Is there a gap in a weighted Fredkin chain?

Each site of an infinite chain has the states |u⟩, |d⟩, and H = Σhᵢ, where hᵢ acts on 3 consecutive sites as P₁ + P₂ + P₃, with orthogonal projectors on
P₁: |udu⟩ − |uud⟩
P₂: 2|dud⟩ − |udd⟩
P₃: |uuu⟩
Bound Δ, the infimum of the positive spectrum over all finite defects and domain walls between zero-energy states.

All bounds are rounded outwards (lower ones down, upper ones up). The percentage width comes from the printed bounds, as does the percentage after “at least”, which is rounded down.

The moves conserve the count N(d). Up to period 3, the repeating pattern on which no term acts is d.

Upper bounds. H maps a finite defect in such patterns only to other shapes and positions of it, and any positive level among these is at least Δ (z is the Bloch phase per step, tried at ±1). A search of hundreds of defects for low levels gave these examples:
- …ddd u ddd… only hops, in steps of 1. On it 5H = 5 − 2z − 2z⁻¹. At z = 1 this is 1/5.
- …ddd uu ddd… reaches more than 1000 shapes. Keeping 3, 10, 40, 200, 1000 of them, always adding the narrowest neighbour (widths up to 4, 11, 41, 201, 1001), and minimizing ⟨H²⟩/⟨H⟩, which ignores zero modes, gives Δ ≤ 0.296, 0.1985, 0.1985, 0.1985, 0.1985, the last at z = 1.

On 4 sites, h₁+h₂ splits the strings on which it acts into connected classes:
uuuu: 2
uuud uudu uduu: [[3,−1,0], [−1,2,−1], [0,−1,1]]/2, characteristic polynomial (x − 1)(4x² − 8x + 1), eigenvalues (2 − √3)/2, 1, (2 + √3)/2
uudd udud: [[7,−9], [−9,13]]/10, characteristic polynomial 10x² − 20x + 1, eigenvalues (10 − 3√10)/10, (10 + 3√10)/10
uddu duud dudu: [[2,0,−4], [0,5,−5], [−4,−5,13]]/10, characteristic polynomial x(5x² − 10x + 3), eigenvalues 0, (5 − √10)/5, (5 + √10)/5
uddd dudd ddud: [[1,−2,0], [−2,5,−2], [0,−2,4]]/5, eigenvalues 0, 3/5, 7/5
duuu: 1

On 5 sites, h₁+h₂+h₃ has these lowest classes:
uuudd uudud uuddu uduud ududu: [[17,−9,0,0,0], [−9,18,0,−5,0], [0,0,7,0,−9], [0,−5,0,10,−5], [0,0,−9,−5,18]]/10, characteristic polynomial 400x⁵ − 2800x⁴ + 6780x³ − 6620x² + 2345x − 171, eigenvalues 0.0969, 0.568, 1.17, 2.41, …
uuddd ududd uddud duudd dudud: [[7,−9,0,0,0], [−9,15,−4,0,0], [0,−4,10,0,−4], [0,0,0,7,−9], [0,0,−4,−9,21]]/10, characteristic polynomial 1250x⁵ − 7500x⁴ + 14675x³ − 10200x² + 1973x − 72, eigenvalues 0.0473, 0.231, 0.927, 2.16, …
udduu duuud duudu duduu: [[2,0,0,−4], [0,15,−5,0], [0,−5,10,−5], [−4,0,−5,13]]/10, characteristic polynomial 20x⁴ − 80x³ + 97x² − 34x + 1, eigenvalues 0.0323, 0.538, 1.46, 1.97
udddu duddu dduud ddudu: [[2,−4,0,0], [−4,10,0,−4], [0,0,5,−5], [0,−4,−5,13]]/10, characteristic polynomial x(x − 1)(25x² − 50x + 11), eigenvalues 0, (5 − √14)/5, 1, (5 + √14)/5
udddd duddd ddudd dddud: [[1,−2,0,0], [−2,5,−2,0], [0,−2,5,−2], [0,0,−2,4]]/5, characteristic polynomial x(x − 1)(25x² − 50x + 17), eigenvalues 0, (5 − 2√2)/5, 1, (5 + 2√2)/5

Lower bounds. Let εₘ be the least nonzero level of m consecutive terms with open ends. Terms more than 2 apart commute, so their products are ≥ 0, and ‖h‖ ≤ 1. Squaring the block and adding its translates, as Knabe did, then gives Δ ≥ (mεₘ − 2²)/(m − 2), which no length below makes positive. More flexibly, a semidefinite program makes Σᵢⱼhᵢhⱼ/(m − |i − j|) − γΣhᵢ/m + Y⊗1 − 1⊗Y ≥ 0 on the block, where Y acts on the excited states of m − 1 terms, within each class of strings that they connect. Over all translates Y cancels and only distant products are missing, so H² ≥ γH and Δ ≥ γ.
m | largest matrix | εₘ ≥ | in the class of | unknowns in Y | γ | seconds
3 | 5 | 0.0323 | udduu | 17 | fails (≈ −0.42) | 0.03
4 | 9 | 0.00743 | uddduu | 65 | 0.125 | 0.09
5 | 14 | 0.00179 | udddduu | 219 | 0.172 | 0.1
6 | 28 | 0.000442 | uddddduu | 749 | 0.186 | 0.3
7 | 48 | 0.000110 | udddddduu | 2561 | 0.1930 | 4
8 | 90 | 0.00002 | uddddddduu | – | not run | 0.08
9 | 165 | 0.000006 | udddddddduu | – | not run | 0.2

What mattered at m = 6. Each version of that inequality is limited by a worst block state (uncertified), whose products at distance 0, 1, … add up to about the best γ, in units of its energy. With Y = 0 it has <1, 1, 5, 19, 45, 30% of its energy on successive terms, whereas Y forces equal shares.
version | % of its energy in the leading parts of h | products by distance | γ
Y = 0 | P₁: 60, P₂: 25, P₃: 15 | 1.000, −1.200, ≈0, ≈0, ≈0, ≈0 | none
no products beyond distance 2 | P₁: 50, P₂: 48, P₃: 2 | 1.000, −0.590, −0.501 | none
full | P₂: 67, P₁: 33 | 1.000, −0.925, 0.100, 0.006, 0.003, 0.003 | 0.186

So 0.1930 ≤ Δ ≤ 0.1985, a width of 2.8% of the upper bound. The level ε₉ ≤ 0.000007, with ≈0, ≈0, <1, <1, 1, 5, 19, 45, 30% of its energy on successive terms, lies at least 99% below Δ: the ends put it inside the bulk gap.